Cutting a C₂₂H₁₄ hydrocarbon with five hexagons into fragments: lower bounds in the Hubbard model

The molecule is C₂₂H₁₄, with the SMILES c1ccc(-c2ccc3ccc4cccc5ccc2c3c45)cc1. Its 22 carbons, numbered in that order, have one π orbital each, and the 26 bonds are 1–2–…–20, 21–22, 1–22, 4–21, 5–18, 8–19, 11–20 and 15–20. The Hamiltonian is H = −Σ tᵢⱼhᵢⱼ + U Σ nᵢ↑nᵢ↓, where hᵢⱼ = Σσ (c†ᵢσ cⱼσ + h.c.) hops along a bond. The hopping tᵢⱼ is 0.9 on 4–5, and 1 on the other bonds, with U = 3.

We bound E₀, the lowest energy of this finite lattice model with 22 π electrons, using interacting pieces of at most six atoms.

Bounds are rounded outwards (lower ones down, upper ones up), unless marked “about”. Gaps and percentages come from the printed numbers.

From above, the best determinant found, which breaks spin symmetry with |n↑ − n↓| up to 0.60, gives −15.051 and a matrix-product state of bond dimension 300 gives E₀ ≤ −17.513, with a hopping energy of −27.5. For a lower bound, put xᵢ = nᵢ − 1 and qᵢ = xᵢ²/2. Since Σxᵢ = 0, the on-site terms equal 3Σqᵢ. If H is cut into pieces, E₀ is at least the sum of their lowest eigenvalues, each taken over all electron numbers N and spins S (Anderson's bound).

Start with the bonds. Each term is shared equally among those of the 26 pieces that contain it. Like pieces share a row.

piece | how many | N, S | energy ≥
−h₁₂ + (3/2)(q₁ + q₂) | 9 | 2, 0 | −1.3861
−h₃₄ + (3/2)q₃ + q₄ | 10 | 2, 0 | −1.4704
−0.9h₄₅ + q₄ + q₅ | 1 | 2, 0 | −1.3682
−h₅,₁₈ + q₅ + q₁₈ | 6 | 2, 0 | −1.5616

So E₀ ≥ −9×1.3861 − 10×1.4704 − 1.3682 − 6×1.5616 = −37.9167. The pieces' ground states disagree: ⟨q₅⟩ is 0.175 in {5, 6} but 0.189 in {5, 18} (the symmetry-averaged trial state has 0.159). Moving a little of a term to the piece where it contributes the higher energy raises the sum.

The next table tunes the shares, then adds a free-electron piece that spans the whole graph (its minimum is −Σ|one-electron levels|), and then lets overlapping pieces trade terms Sᵢ·Sⱼ, xᵢxⱼ and longer hops that cancel in the sum. A linking piece is a bond that those rings miss, with its neighbours if that makes at most six.

pieces | how many | atoms in each | equal | tuned | free piece | trades | gap/hopping energy | seconds
bonds | 26 | 2 | −37.92 | −37.87 | −26.95 | −26.95 | 34% | 1.2
stars (an atom and its neighbours) | 22 | 3–4 | −23.01 | −20.69 | −20.69 | −20.55 | 11% | 3.3
connected triples | 38 | 3 | −25.48 | −23.68 | −22.36 | −22.32 | 17% | 6.0
hexagons with linking pieces | 6 | 6 | −21.09 | −20.67 | −20.25 | −20.03 | 9.2% | 11
connected sets of four | 65 | 4 | −25.53 | −20.27 | −20.27 | −19.52 | 7.3% | 46
bonds with all their neighbours | 26 | 4–6 | −22.83 | −19.97 | −19.97 | −18.94 | 5.2% | 50

For the bonds with all their neighbours, the three steps remove 54%, 0% and 19% of the equal shares' gap. The connected sets of four end above the hexagons with linking pieces, although the latter have up to six atoms. Without the free piece, the tuned bonds do worse than simply dropping U, which gives about −30.84.

Here is a whole certificate on the hexagons with linking pieces, with the shares from the column “free piece” rounded. A piece's slack is its mean in the trial state less its bound.

piece | copies | N, S | energy ≥ | slack
−(h₁₂ + h₁,₂₂ + h₂₃ + h₂₁,₂₂) − 0.5(h₃₄ + h₄,₂₁) + 3(q₁ + q₂ + q₂₂) + 2.9(q₃ + q₂₁) + 0.4q₄ | 1 | 6, 0 | −3.698 | 0.092
−0.5(h₃₄ + h₄,₂₁ + h₅₆) − 0.8h₄₅ − 0.6h₅,₁₈ + 0.1(q₃ + q₂₁) + 2.6q₄ + 2.8q₅ + 0.8q₁₈ | 1 | 6, 0 | −2.110 | 0.339
−0.4h₅₆ − 0.1h₅,₁₈ − h₆₇ − 0.7h₇₈ − 0.2h₈,₁₉ + 0.2q₅ + 3(q₆ + q₇) + 1.5q₈ + 0.3q₁₉ | 1 | 6, 0 | −1.716 | 0.233
−0.7(h₈₉ + h₁₀,₁₁) − 0.3h₈,₁₉ − h₉,₁₀ − 0.4h₁₁,₂₀ − 0.2h₁₉,₂₀ + 1.5q₈ + 3(q₉ + q₁₀) + 1.7q₁₁ + 0.8q₁₉ + 1.1q₂₀ | 1 | 6, 0 | −2.283 | 0.515
−0.7(h₁₁,₁₂ + h₁₄,₁₅) − 0.2(h₁₁,₂₀ + h₁₅,₂₀) − (h₁₂,₁₃ + h₁₃,₁₄) + 1.3q₁₁ + 3(q₁₂ + q₁₃ + q₁₄) + 1.4q₁₅ + 0.3q₂₀ | 1 | 6, 0 | −2.730 | 0.282
−0.7h₁₅,₁₆ − 0.4(h₁₅,₂₀ + h₁₉,₂₀) − h₁₆,₁₇ − 0.8h₁₇,₁₈ − 0.5h₁₈,₁₉ + 1.6(q₁₅ + q₂₀) + 3(q₁₆ + q₁₇) + 2.2q₁₈ + 1.9q₁₉ | 1 | 6, 0 | −2.565 | 0.692
−0.1(h₄₅ + h₅₆) − 0.3(h₅,₁₈ + h₇₈ + h₈₉ + h₁₀,₁₁ + h₁₁,₁₂ + h₁₄,₁₅ + h₁₅,₁₆) − 0.5(h₈,₁₉ + h₁₈,₁₉) − 0.4(h₁₁,₂₀ + h₁₅,₂₀ + h₁₉,₂₀) − 0.2h₁₇,₁₈ | 1 | free | −5.227 | 0.662

So E₀ ≥ −3.698 − 2.110 − 1.716 − 2.283 − 2.730 − 2.565 − 5.227 = −20.329. The slacks add up to 2.815, which is this certificate's gap up to rounding, and 25% of that lies in the piece on {15, 16, 17, 18, 19, 20}. The best entry in the table of all the cuts gives −18.94 ≤ E₀ ≤ −17.513.